Cutting a C₂₂H₁₆ cation with two hexagons and two octagons into fragments: lower bounds in the Hubbard model

The neutral parent is C₂₂H₁₆, with the SMILES C1=CC=CC2=C3C=CC4=CC=CC=CC=C4C3=CC=C2C=C1. Its 22 carbons, numbered in that order, have one π orbital each, and the 25 bonds are 1–2–…–22, 1–22, 5–20, 6–17 and 9–16. The Hamiltonian is H = −t Σ hᵢⱼ + U Σ nᵢ↑nᵢ↓, where hᵢⱼ = Σσ (c†ᵢσ cⱼσ + h.c.) hops along a bond. Here t = 1 and U = 8, so energies are in units of t.

We bound E₀, the lowest energy of this finite lattice model with 21 π electrons, using interacting pieces of at most six atoms.

Bounds are rounded outwards (lower ones down, upper ones up). Gaps and percentages come from the printed numbers.

From above, the best determinant found gives −7.169 and a matrix-product state of bond dimension 300 gives E₀ ≤ −9.680, with a hopping energy of −16.2. For a lower bound, put xᵢ = nᵢ − 1 and qᵢ = xᵢ²/2. Since Σxᵢ = −1, the on-site terms equal 8Σqᵢ − 4, and any multiple μ(Σxᵢ + 1) can be subtracted. If H is cut into pieces, E₀ is at least the sum of their lowest eigenvalues, each taken over all electron numbers N and spins S (Anderson's bound).

Start with the stars (an atom and its neighbours). Each term is shared equally among those of the 22 pieces that contain it. Here μ = −2.4, which leaves a constant of −1.6. Like pieces share a row.

piece | how many | N, S | energy ≥
−0.5(h₁₂ + h₂₃) + (8/3)(q₁ + q₂ + q₃) + 0.8(x₁ + x₂ + x₃) | 8 | 3, 1/2 | −0.499
−0.5(h₃₄ + h₄₅) + (8/3)(q₃ + q₄) + 2q₅ + 0.8(x₃ + x₄) + 0.6x₅ | 8 | 3, 1/2 | −0.530
−0.5(h₄₅ + h₅₆ + h₅,₂₀) + (8/3)q₄ + 2(q₅ + q₆ + q₂₀) + 0.8x₄ + 0.6(x₅ + x₆ + x₂₀) | 4 | 4, 1 | −0.786
−0.5(h₅,₂₀ + h₁₉,₂₀ + h₂₀,₂₁) + 2(q₅ + q₂₀) + (8/3)(q₁₉ + q₂₁) + 0.6(x₅ + x₂₀) + 0.8(x₁₉ + x₂₁) | 2 | 4, 1 | −0.757

So E₀ ≥ −1.6 − 8×0.499 − 8×0.530 − 4×0.786 − 2×0.757 = −14.490. The pieces' ground states disagree: ⟨h₄₅⟩ is 0.78 in {4, 5, 6, 20} but 1.03 in {3, 4, 5} (the symmetry-averaged trial state has 0.58), and ⟨q₅⟩ is 0.051 in {3, 4, 5} but 0.115 in {4, 5, 6, 20} (the trial state has 0.089). Moving a little of a term to the piece where it contributes the higher energy raises the sum.

The next table tunes the shares, then adds a free-electron piece that spans the whole graph (its minimum is −Σ|one-electron levels|), and then lets overlapping pieces trade terms Sᵢ·Sⱼ, xᵢxⱼ and longer hops that cancel in the sum. Each entry has its own tuned μ. A linking piece is a bond that those rings miss, with its neighbours if that makes at most six.

pieces | how many | atoms in each | equal | tuned | free piece | trades | gap/hopping energy | seconds
bonds | 25 | 2 | −23.26 | −23.19 | −21.03 | −21.03 | 70% | 3.4
stars | 22 | 3–4 | −14.41 | −12.98 | −12.98 | −12.95 | 20% | 5.8
connected triples | 34 | 3 | −15.69 | −14.49 | −14.49 | −14.46 | 30% | 7.6
hexagons with linking pieces | 16 | 4–6 | −13.68 | −12.04 | −12.04 | −11.85 | 13% | 18
connected sets of four | 54 | 4 | −15.20 | −12.35 | −12.35 | −12.23 | 16% | 41
bonds with all their neighbours | 25 | 4–6 | −13.88 | −11.96 | −11.96 | −11.80 | 13% | 75

For the bonds with all their neighbours, the three steps remove 46%, 0% and 4% of the equal shares' gap.

Here is a whole certificate on the hexagons with linking pieces, with the shares from the column “tuned” rounded. Here μ = −2.25, which leaves a constant of −1.75. Two pieces are left with no terms. Copies are images under the twofold symmetry of H. A piece's slack is its mean in the symmetry-averaged trial state less its bound.

piece | copies | N, S | energy ≥ | slack
−0.45h₁₂ − 0.95h₂₃ − 0.6h₃₄ + 1.35q₁ + 6q₂ + 6.7q₃ + 1.8q₄ + 0.55x₁ + 1.55x₂ + 1.7x₃ + 0.75x₄ | 2 | 4, 0 | −0.825 | 0.153
−0.1h₁₂ − 0.05(h₁,₂₂ + h₂₃) + 0.7q₁ + 0.65q₂ + 0.15q₃ + 0.2q₂₂ + 0.15(x₁ + x₂) + 0.05x₃ + 0.1x₂₂ | 2 | 3, 1/2 | −0.081 | 0.020
−0.45(h₁₂ + h₂₁,₂₂) − 0.85h₁,₂₂ + 5.65q₁ + 1.35(q₂ + q₂₁) + 5.6q₂₂ + 1.45x₁ + 0.55(x₂ + x₂₁) + 1.4x₂₂ | 2 | 4, 0 | −0.716 | 0.137
−0.1(h₁,₂₂ + h₂₀,₂₁) − 0.15h₂₁,₂₂ + 0.3q₁ + 0.2q₂₀ + 0.95q₂₁ + 1.05q₂₂ + 0.1(x₁ + x₂₀) + 0.25(x₂₁ + x₂₂) | 2 | 4, 0 | −0.162 | 0.042
−0.4h₃₄ − h₄₅ − 0.65h₅₆ − 0.45h₅,₂₀ + 1.15q₃ + 6.2q₄ + 5.95q₅ + 1.55q₆ + 0.65q₂₀ + 0.5x₃ + 1.5(x₄ + x₅) + 0.45x₆ + 0.2x₂₀ | 2 | 4, 0 | −1.053 | 0.292
−0.35h₅₆ − 0.2h₅,₂₀ − 0.5(h₆,₁₇ + h₁₉,₂₀) − (h₁₇,₁₈ + h₁₈,₁₉) + 1.55q₅ + 2.45q₆ + 4q₁₇ + 8q₁₈ + 6.35q₁₉ + 1.7q₂₀ + 0.6x₅ + 0.7x₆ + 1.1x₁₇ + 2.25x₁₈ + 1.7x₁₉ + 0.65x₂₀ | 2 | 6, 0 | −1.478 | 0.330
−0.35h₅,₂₀ − 0.5h₁₉,₂₀ − 0.9h₂₀,₂₁ − 0.4h₂₁,₂₂ + 0.5q₅ + 1.65q₁₉ + 5.45q₂₀ + 5.7q₂₁ + 1.15q₂₂ + 0.15x₅ + 0.55x₁₉ + 1.3x₂₀ + 1.45x₂₁ + 0.5x₂₂ | 2 | 4, 0 | −0.852 | 0.227

So E₀ ≥ −1.75 − 2×0.825 − 2×0.081 − 2×0.716 − 2×0.162 − 2×1.053 − 2×1.478 − 2×0.852 = −12.084. The slacks of all copies add up to 2.402, which is this certificate's gap up to rounding, and 27% of that lies in the piece on {5, 6, 17, 18, 19, 20} and its image. The best entry in the table of all the cuts gives −11.80 ≤ E₀ ≤ −9.680.